The 6hδ level of LiH³⁺ at R = 10 bohr

An electron in ℝ³ has H = −½Δ − 3/r_A − 1/r_B in atomic units, with A and B fixed 10 apart. In ξ = (r_A+r_B)/10 and η = (r_B−r_A)/10, 6hδ has axial angular momentum m = 2, no node in ξ and 3 nodes in η. We enclose the 6hδ eigenvalue E.

Bounds are rounded outwards (lower ones down, upper ones up). Gaps and percentages come from the printed numbers, unless stated otherwise.

At R = 0 the level is the 6h state of charge 4, at −2/9. 3dδ, 4fδ, 5gδ and 6hδ never cross, so at large R they end at −1/2 (n = 3 on A), −9/32 (n = 4 on A), −9/50 (n = 5 on A) and −1/8 (n = 6 on A), 6hδ with parabolic numbers n₁ = 0, n₂ = 3.

With E = −(1/50)p², 2r_Ar_B(H−E) splits into
X = −∂(ξ²−1)∂ + 4/(ξ²−1) + p²(ξ²−1) − 40ξ on ξ > 1 and Y = −∂(1−η²)∂ + 4/(1−η²) + p²(1−η²) − 20η on |η| < 1.
Let α be X's lowest eigenvalue, and β Y's fourth. Both grow with p, and they cancel at the p of 6hδ. So any p and λ with α ≥ λ ≥ −β prove E ≥ −(1/50)p², and the reverse inequalities prove the reverse.

For a lower bound take p = 3.43 and λ = −37.7, and put ν = 40/2p = 2000/343 and x = 6.86(ξ−1). Expand in Laguerre functions, f = x e^(−x/2) Σ cₖLₖ⁽²⁾(x), whose squared norms go as the binomials C(k+2,2). X is the diagonal 13.72(k+3/2) − ν(ν−1) − 40, plus D†D with D = x d/dx + x/2 − 1657/343, minus 13.72/(x+13.72). D†D is a sum of squares that link neighbouring k. The last term is −1 plus more squares, since f²x/(x+13.72) is the minimum of (f−d)² + xd²/13.72 over a second series d with coefficients dₖ. Dropping the squares that reach k ≥ 3 can only lower X + 37.7. It leaves a diagonal tail ≥ 30.2 and this form, exact in the proof and rounded here:
−10.89c₀² + 8.494c₁² + 99.31c₂² + (3.831c₀ + 3c₁)² + 3(2.831c₁ + 4c₂)² + (c₀ − d₀)² + 3(c₁ − d₁)² + 6(c₂ − d₂)² + 0.2187(d₀ − d₁)² + 0.8746(d₁ − d₂)².
Gaussian elimination, here and below on the exact form, gives the pivots 1.22 (d₀), 3.97 (c₀), 4.05 (d₁), 9.72 (c₁), 6.66 (d₂), 32.0 (c₂). Each negative one counts an eigenvalue under λ, and with no negative pivot, α ≥ −37.7.

On series Σ (2l+1)uₗPₗ⁽²⁾(η) of associated Legendre functions, Y − 37.7 has the form Σ C(l+2,4)[(2l+1)(l²+l−57.7)uₗ² + 20(l+3)(uₗ−uₗ₊₁)² + 11.7649(l+3)(l+4)(uₗ−uₗ₊₂)²/(2l+3)]. Dropping the squares that reach l ≥ 11 leaves a tail ≥ 74.3 and this symmetric 9×9 band matrix:
l | diagonal | to l+1 | to l+2 | pivot
2 | −108.1 | −100 | −50.42 | −108
3 | −625.0 | −600 | −274.5 | −532
4 | −1441 | −2100 | −898.4 | −842
5 | −409.4 | −5600 | −2281 | 3643
6 | 9753 | −12600 | −4941 | 7026
7 | 46459 | −25200 | −9592 | 13460
8 | 144557 | −46200 | −17164 | 46531
9 | 337513 | −79200 | – | 220435
10 | 640023 | – | – | 583084
With 3 negative pivots, β ≥ 37.7 and E ≥ −(1/50)(3.43)² ≥ −0.2353.

For an upper bound keep every square, but set the coefficients with k ≥ 3 or l ≥ 11 to zero, which can only raise α and β. At p = 3.4, λ = −37.8 and ν = 100/17, X + 37.8 gives
−11.52c₀² + 6.241c₁² + 94.08c₂² + (3.882c₀ + 3c₁)² + 3(2.882c₁ + 4c₂)² + 6(1.882c₂)² + (c₀ − d₀)² + 3(c₁ − d₁)² + 6(c₂ − d₂)² + 0.2206(d₀ − d₁)² + 0.8824(d₁ − d₂)² + 2.206d₂²,
which is about −14 at (d₀, c₀, d₁, c₁, d₂, c₂) = (8, 11, −2, −4, 0, 1), so α < −37.8. Y − 37.8 gives Σ C(l+2,4)[(2l+1)(l²+l−57.8)uₗ² + 20(l+3)(uₗ−uₗ₊₁)² + 11.56(l+3)(l+4)(uₗ−uₗ₊₂)²/(2l+3)]:
l | diagonal | to l+1 | to l+2 | pivot
2 | −109.5 | −100 | −49.54 | −109
3 | −633.3 | −600 | −269.7 | −542
4 | −1471 | −2100 | −882.8 | −880
5 | −492.4 | −5600 | −2241 | 3420
6 | 9560 | −12600 | −4855 | 6287
7 | 46064 | −25200 | −9425 | 8469
8 | 143815 | −46200 | −16865 | −20180
9 | 365057 | −79200 | – | 731340
10 | 812664 | – | – | 826705
With 4 negative pivots, β < 37.8 and E < −0.2312.

Keeping N Laguerre and L Legendre terms, and tuning p, gives these bounds on E. The spreads are the distances between the two bounds on α, and on β, at the true p.
N | L | α spread | β spread | lower | upper | gap/(−E) | time
0 | 0 | – | – | −0.797 | none | – | 6 ms
2 | 5 | 3 | 6 | −0.269 | −0.217 | 22% | 10 ms
3 | 7 | 0.08 | 0.8 | −0.2385 | −0.2324 | 2.6% | 10 ms
3 | 9 | 0.08 | 0.006 | −0.23337 | −0.23277 | 0.26% | 10 ms
4 | 9 | 0.0004 | 0.006 | −0.232979 | −0.232934 | 0.019% | 10 ms
4 | 11 | 0.0004 | 1×10⁻⁵ | −0.2329388 | −0.2329359 | 0.0012% | 10 ms
5 | 11 | 4×10⁻⁸ | 1×10⁻⁵ | −0.232936981 | −0.232936883 | 4.2×10⁻⁵% | 10 ms
5 | 13 | 4×10⁻⁸ | 1×10⁻⁸ | −0.23293688715 | −0.23293688678 | 1.6×10⁻⁷% | 10 ms
The first row, with no squares, solves 6p + 20/p − 400/p² = 31. With long cuts but one whole group of squares omitted, the bound is −0.437 without 20(1−η) (88% too low), −0.304 without p²(1−η²) (31% too low), −0.296 without D†D (27% too low) and −0.2348 without the differences of the dₖ (0.80% too low).

Uncertified, the eigenfunctions of X and Y for 6hδ have ⟨ξ⟩ = 1.804, ⟨ξ²⟩ = 3.422, ⟨η⟩ = −0.108 and ⟨η²⟩ = 0.413. So ⟨1/r_A⟩ = (1/5)(1.804 − 0.108)/(3.422 − 0.413) = 0.113, ⟨1/r_B⟩ = (1/5)(1.804 + 0.108)/(3.422 − 0.413) = 0.127. Their unrounded values give ⟨−½Δ⟩ = 0.232 and, by the virial theorem, dE/dR = 5.5×10⁻⁵.

Going through the components of 6h up to m = 4, cuts that reach a gap of 0.01% before rounding give:
level | ξ, η nodes | p | N | L | E
6hσ | 0, 5 | 3.8 | 4 | 12 | [−0.28683, −0.28680]
6hπ | 0, 4 | 3.6 | 4 | 11 | [−0.25605, −0.25602]
6hδ | 0, 3 | 3.4 | 4 | 10 | [−0.23295, −0.23293]
6hφ | 0, 2 | 3.3 | 4 | 9 | [−0.21577, −0.21576]
6hγ | 0, 1 | 3.2 | 4 | 7 | [−0.20328, −0.20326]
This proves 6hσ < 6hπ < 6hδ < 6hφ < 6hγ.